Two qubits with Heisenberg exchange, and one mode with transverse coupling

With Pauli matrices X, Y, Z and an untruncated oscillator a, in units of a's quantum,
H = 0.5(Z₁ + Z₂) − 0.5(X₁X₂ + Y₁Y₂ + Z₁Z₂) + a†a + 0.6X₂(a + a†).
Bound the ground energy E from below, by sums of squares and by constraints on the ground state's moments.

Bounds are rounded outwards (lower ones down, upper ones up). Gaps and percentages come from the printed numbers.

H is real and commutes with Z₁Z₂(−1)^(a†a). A Ritz state with up to 8 quanta gives E ≤ −1.64925038, which is S ≈ 0.149 below the uncoupled level at −1.500. Dropping the square A†A with A = 0.6X₂ + a leaves −0.36 + 0.5(Z₁ + Z₂) − 0.5(X₁X₂ + Y₁Y₂ + Z₁Z₂), so E ≥ −1.8600, a gap of 1.4 S.

Any other squares A†A may be dropped too, if what remains acts on the qubits alone. Letting A combine a, a† and qubit operators of the same symmetry gives −1.6601, closing 95% of that gap. Further terms in A, the best pair first, with the runners-up in brackets:
Z₁Z₂a and Z₁Z₂a†: −1.65016, 99.6% closed (in their place, the pair with Z₂a would reach about −1.65039 and that with Y₁Y₂a −1.65330).

Pruned and rounded, such a certificate is H = R + Σ Qᵢⱼvᵢ†vⱼ, with Q positive semidefinite and given by its lower triangle:
v = (iY₁, X₂, X₁Z₂, iY₁Z₂, iZ₁Y₂, a, a†, Z₁Z₂a, Z₁Z₂a†),
Q = [0.047; −0.137, 0.532; −0.035, 0.098, 0.047; 0.082, −0.259, −0.082, 0.174; −0.139, 0.472, 0.099, −0.241, 0.478; −0.015, 0.291, 0.004, −0.064, 0.162, 0.493; −0.035, 0.107, 0.026, −0.064, 0.102, 0.016, 0.029; −0.007, 0.013, −0.006, 0.04, 0.135, −0.019, −0.015, 0.464; −0.023, 0.073, 0.014, −0.04, 0.067, 0.015, 0.019, −0.016, 0.014].
Expanding reproduces H's terms with oscillators, here up to adjoints:
X₂a: 0.291 + 0.107 + 0.135 + 0.067 = 0.6
a†a: 0.493 + 0.029 + 0.464 + 0.014 = 1
X₁a: 0.04 − 0.04 = 0
iY₁a: 0.015 − 0.035 + 0.006 + 0.014 = 0
X₁Z₂a: −0.007 − 0.023 + 0.004 + 0.026 = 0
iY₁Z₂a: 0.064 − 0.064 = 0
iZ₁Y₂a: −0.013 + 0.073 − 0.162 + 0.102 = 0
a²: 0.016 − 0.016 = 0
Z₁Z₂a²: 0.015 − 0.015 = 0
Z₁Z₂a†a: −2·0.019 + 2·0.019 = 0
What remains is R = −1.321 + 0.336(Z₁ + Z₂) − 0.018(X₁X₂ − Y₁Y₂) + 0.336Z₁Z₂, whose lowest eigenvalue gives E ≥ −1.658. This short version closes 96% of the first gap.

Allowing every A that is linear in the oscillator is the same as minimizing ⟨H⟩ over moments of degree 2 with all ⟨A†A⟩ ≥ 0, and gives −1.64925053. An eigenstate also has ⟨[H, O]⟩ = 0.
A ground state has ⟨O†[H, O]⟩ ≥ 0 as well, since O cannot lower its energy. One case limits the fourth moment:
O = a²: ⟨1.2X₂a†²a + 2a†²a²⟩ ≤ 0.

In the table O runs over the products whose commutator fits the degree, and ⟨Oᵢ†[H, Oⱼ]⟩ is a positive matrix.
constraints | moments | lower bound | gap/S | time
degree 2: squares | 27 | −1.64925053 | 1.0e-6 | 10 ms
and [H, O] | 27 | −1.64925040* | 1.3e-7 | 10 ms
and O†[H, O] | 27 | −1.64925040* | 1.3e-7 | 40 ms
degree 4: squares alone | 65 | −1.64925053 | 1.0e-6 | 20 ms
and O†[H, O] for O = a² | 65 | −1.64925040* | 1.3e-7 | 30 ms
and [H, O] | 65 | −1.64925040* | 1.3e-7 | 40 ms
and O†[H, O] | 65 | −1.64925040* | 1.3e-7 | 70 ms
*Proved, but the solver was too inaccurate to tell whether these constraints give more.
Squares of degree 4 alone gain nothing, as their quartic terms cannot cancel. The solver's residuals are bounded with the ground state's ‖aᵏψ‖ ≤ 0.6ᵏ, which follows from taking those powers for O. Maximizing ⟨H⟩ under the last row's constraints gives E ≤ −1.6492503 with no trial state.

With ⟨H⟩ held below the Ritz bound, the sixth row encloses these moments of the equal mixture of ground states:
moment | first row's optimum (uncertified) | proved
⟨Z₁⟩ | −0.983 | [−0.9832, −0.9831]
⟨Z₂⟩ | −0.883 | [−0.8827, −0.8826]
⟨X₁X₂⟩ | 0.092 | [0.0917, 0.0918]
⟨Y₁Y₂⟩ | −0.009 | [−0.0089, −0.0088]
⟨Z₁Z₂⟩ | 0.870 | [0.8696, 0.8697]
⟨X₂a⟩ | −0.275 | [−0.2754, −0.2753]
⟨a²⟩ | 0.165 | [0.1651, 0.1652]
⟨a†a⟩ | 0.090 | [0.0903, 0.0904]